Do the charges −1, −1 and 1.05 bind at masses 1, 2/3 and 1/4?

In the 3D continuum (ħ = 1), three particles with masses 1, 2/3 and 1/4 and charges −1, −1 and 1.05 have
H = p₁²/2 + 3p₂²/4 + 2p₃² + 1/r₁₂ − 1.05/r₁₃ − 1.05/r₂₃.
E is the bottom of the spectrum at zero total momentum.

Final and intermediate bounds are rounded outwards (lower ones down, upper ones up), with their coefficients rounded in the safe direction. Percentages come from the printed numbers.

1. The threshold. The atom 13 has reduced mass 0.2 and energy −0.11025 and the atom 23 has reduced mass 2/11 and energy −441/4400, so binding means E < −0.11025. Far away, particle 2 feels −1/(20r), which guarantees some binding but not how much.

2. One exponential. Any state's mean energy bounds E from above. Put r₁₂ = x + y, r₁₃ = x + z, r₂₃ = y + z, with volume r₁₂r₁₃r₂₃ dx dy dz. For the weight exp(−αx − βy − γz), let Π = αβγ. In units of 1/Π³, the overlap (the integral of 1) is 2(α + β + γ)(αβ + αγ + βγ) − 4Π, and the integral of 1/r₁₂ is 2α²β² + (α + β + γ)Π. By parts, ψ = e^(−F) has ⟨p²⟩ = ⟨∇²F⟩/2. Between two exponentials with exponents a, b and a′, b′ at a particle, its p² gives (a + b)(a′ + b′) − (ab′ + a′b)(1 − cos θ), with θ the angle there, and the integral of 1 − cos θ₁ is 4α²(β + γ). Take ψ = exp(−r₁₂/2 − 13r₁₃/2).
ψ² has (α, β, γ) = (14, 1, 13), Π = 182 and overlap 2·28·209 − 4·182 = 10976. 1/r₁₂ gives 2·14² + 5096 = 5488, 1/r₁₃ gives 2·182² + 5096 = 71344 and 1/r₂₃ gives 2·13² + 5096 = 5434.
Then p₁² gives (1/2)·5488 + (13/2)·71344 = 466480, p₂² gives (1/2)·5488 = 2744 and p₃² gives (13/2)·71344 = 463736. The kinetic energy is (1/2)·466480 + (3/4)·2744 + 2·463736 = 1162770 and the net attraction is −5488 + 1.05·71344 + 1.05·5434 = 75128.9.
Multiplying the exponents by λ gives ⟨H⟩ ≤ 105.938λ² − 6.84483λ. At λ ≈ 0.03231, E ≤ −6.84483²/(4·105.938) ≤ −0.11056. That is 0.28% below −0.11025.

3. Two exponentials. Take ψ = φ + 0.9χ, with φ = exp(−r₁₂ − 8r₁₃ − r₂₃) and χ = exp(−3r₁₃ − 8r₂₃).
φ² has (α, β, γ) = (18, 4, 18), Π = 1296 and overlap 2·40·468 − 4·1296 = 32256. 1/r₁₂ gives 2·72² + 51840 = 62208, 1/r₁₃ gives 2·324² + 51840 = 261792 and 1/r₂₃ gives 2·72² + 51840 = 62208.
Then p₁² gives 62208 + 8·261792 = 2156544, p₂² gives 62208 + 62208 = 124416 and p₃² gives 8·261792 + 62208 = 2156544. The kinetic energy is (1/2)·2156544 + (3/4)·124416 + 2·2156544 = 5484672 and the net attraction is −62208 + 1.05·261792 + 1.05·62208 = 277992.
φχ has (α, β, γ) = (12, 10, 20), Π = 2400 and overlap 2·42·560 − 4·2400 = 37440. 1/r₁₂ gives 2·120² + 100800 = 129600, 1/r₁₃ gives 2·240² + 100800 = 216000 and 1/r₂₃ gives 2·200² + 100800 = 180800. The three 1 − cos θ give 17280, 12800 and 35200.
Then p₁² gives 27·37440 − 3·17280 = 959040, p₂² gives 16·37440 − 8·12800 = 496640 and p₃² gives 99·37440 − 67·35200 = 1348160. The kinetic energy is (1/2)·959040 + (3/4)·496640 + 2·1348160 = 3548320 and the net attraction is −129600 + 1.05·216000 + 1.05·180800 = 287040.
χ² has (α, β, γ) = (6, 16, 22), Π = 2112 and overlap 2·44·580 − 4·2112 = 42592. 1/r₁₂ gives 2·96² + 92928 = 111360, 1/r₁₃ gives 2·132² + 92928 = 127776 and 1/r₂₃ gives 2·352² + 92928 = 340736.
Then p₁² gives 3·127776 = 383328, p₂² gives 8·340736 = 2725888 and p₃² gives 3·127776 + 8·340736 = 3109216. The kinetic energy is (1/2)·383328 + (3/4)·2725888 + 2·3109216 = 8454512 and the net attraction is −111360 + 1.05·127776 + 1.05·340736 = 380577.6.
Relative to φ², the other two have the weights 1.8·(27/50)³ = 0.2834352 and 0.81·(27/44)³ ≈ 0.1871623. The sums are about 50839.4 for the norm, 8072760 for the kinetic energy and 430579 for the attraction.
Multiplying the exponents by λ gives ⟨H⟩ ≤ 158.790λ² − 8.46939λ. At λ ≈ 0.02667, E ≤ −8.46939²/(4·158.790) ≤ −0.11293.

Result: E ≤ −0.11293. The system is bound by at least 0.11293 − 0.11025 = 0.00268, or about 2.4% of the atom's binding energy. A large basis gives −0.11689 (uncertified), so the proof finds about 40% of the binding.
Step 3's state has ⟨1/r₁₂⟩ ≤ 0.0629, ⟨1/r₁₃⟩ ≈ 0.182 and ⟨1/r₂₃⟩ ≈ 0.0930. So it stays below −0.11025 while the coefficient of 1/r₁₂ is under 1 + 0.00268/0.0629 ≥ 1.042.

Second case. Three particles with masses 1, 2/3 and 1/4 and charges −1, −1.05 and 1.05 have
H = p₁²/2 + 3p₂²/4 + 2p₃² + 1.05/r₁₂ − 1.05/r₁₃ − 1.1025/r₂₃.

1. The threshold. The atom 13 has reduced mass 0.2 and energy −0.11025 and the atom 23 has reduced mass 2/11 and energy −194481/1760000, so binding means E < −194481/1760000 ≈ −0.11050.

2. One exponential. Take ψ = exp(−r₁₂/2 − 13r₁₃/2).
ψ² has (α, β, γ) = (14, 1, 13), Π = 182 and overlap 2·28·209 − 4·182 = 10976. 1/r₁₂ gives 2·14² + 5096 = 5488, 1/r₁₃ gives 2·182² + 5096 = 71344 and 1/r₂₃ gives 2·13² + 5096 = 5434.
Then p₁² gives (1/2)·5488 + (13/2)·71344 = 466480, p₂² gives (1/2)·5488 = 2744 and p₃² gives (13/2)·71344 = 463736. The kinetic energy is (1/2)·466480 + (3/4)·2744 + 2·463736 = 1162770 and the net attraction is −1.05·5488 + 1.05·71344 + 1.1025·5434 = 75139.785.
Multiplying the exponents by λ gives ⟨H⟩ ≤ 105.938λ² − 6.84582λ. At λ ≈ 0.03231, E ≤ −6.84582²/(4·105.938) ≤ −0.11059. That is 0.081% below −194481/1760000.

3. Two exponentials. Take ψ = φ + 0.8χ, with φ = exp(−r₁₂ − 10r₁₃ − 2r₂₃) and χ = exp(−3r₁₃ − 10r₂₃).
φ² has (α, β, γ) = (22, 6, 24), Π = 3168 and overlap 2·52·804 − 4·3168 = 70944. 1/r₁₂ gives 2·132² + 164736 = 199584, 1/r₁₃ gives 2·528² + 164736 = 722304 and 1/r₂₃ gives 2·144² + 164736 = 206208.
Then p₁² gives 199584 + 10·722304 = 7422624, p₂² gives 199584 + 2·206208 = 612000 and p₃² gives 10·722304 + 2·206208 = 7635456. The kinetic energy is (1/2)·7422624 + (3/4)·612000 + 2·7635456 = 19441224 and the net attraction is −1.05·199584 + 1.05·722304 + 1.1025·206208 = 776200.32.
φχ has (α, β, γ) = (14, 13, 25), Π = 4550 and overlap 2·52·857 − 4·4550 = 70928. 1/r₁₂ gives 2·182² + 236600 = 302848, 1/r₁₃ gives 2·350² + 236600 = 481600 and 1/r₂₃ gives 2·325² + 236600 = 447850. The three 1 − cos θ give 29792, 26364 and 67500.
Then p₁² gives 33·70928 − 3·29792 = 2251248, p₂² gives 30·70928 − 10·26364 = 1864200 and p₃² gives 156·70928 − 106·67500 = 3909768. The kinetic energy is (1/2)·2251248 + (3/4)·1864200 + 2·3909768 = 10343310 and the net attraction is −1.05·302848 + 1.05·481600 + 1.1025·447850 = 681444.225.
χ² has (α, β, γ) = (6, 20, 26), Π = 3120 and overlap 2·52·796 − 4·3120 = 70304. 1/r₁₂ gives 2·120² + 162240 = 191040, 1/r₁₃ gives 2·156² + 162240 = 210912 and 1/r₂₃ gives 2·520² + 162240 = 703040.
Then p₁² gives 3·210912 = 632736, p₂² gives 10·703040 = 7030400 and p₃² gives 3·210912 + 10·703040 = 7663136. The kinetic energy is (1/2)·632736 + (3/4)·7030400 + 2·7663136 = 20915440 and the net attraction is −1.05·191040 + 1.05·210912 + 1.1025·703040 = 795967.2.
Relative to φ², the other two have the weights 1.6·(1584/2275)³ ≈ 0.5400591 and 0.64·(66/65)³ ≈ 0.6699952. The sums are about 156352.7 for the norm, 39040470 for the kinetic energy and 1677515 for the attraction.
Multiplying the exponents by λ gives ⟨H⟩ ≤ 249.695λ² − 10.7290λ. At λ ≈ 0.02148, E ≤ −10.7290²/(4·249.695) ≤ −0.11525.

Result: E ≤ −0.11525. The system is bound by at least 0.11525 − 194481/1760000 ≥ 0.00474, or about 4.3% of the atom's binding energy. A large basis gives −0.11996 (uncertified), so the proof finds about 50% of the binding.
Step 3's state has ⟨1/r₁₂⟩ ≤ 0.0675, ⟨1/r₁₃⟩ ≈ 0.154 and ⟨1/r₂₃⟩ ≈ 0.126. So it stays below −194481/1760000 while the coefficient of 1/r₁₂ is under 1.05 + 0.00474/0.0675 ≥ 1.120.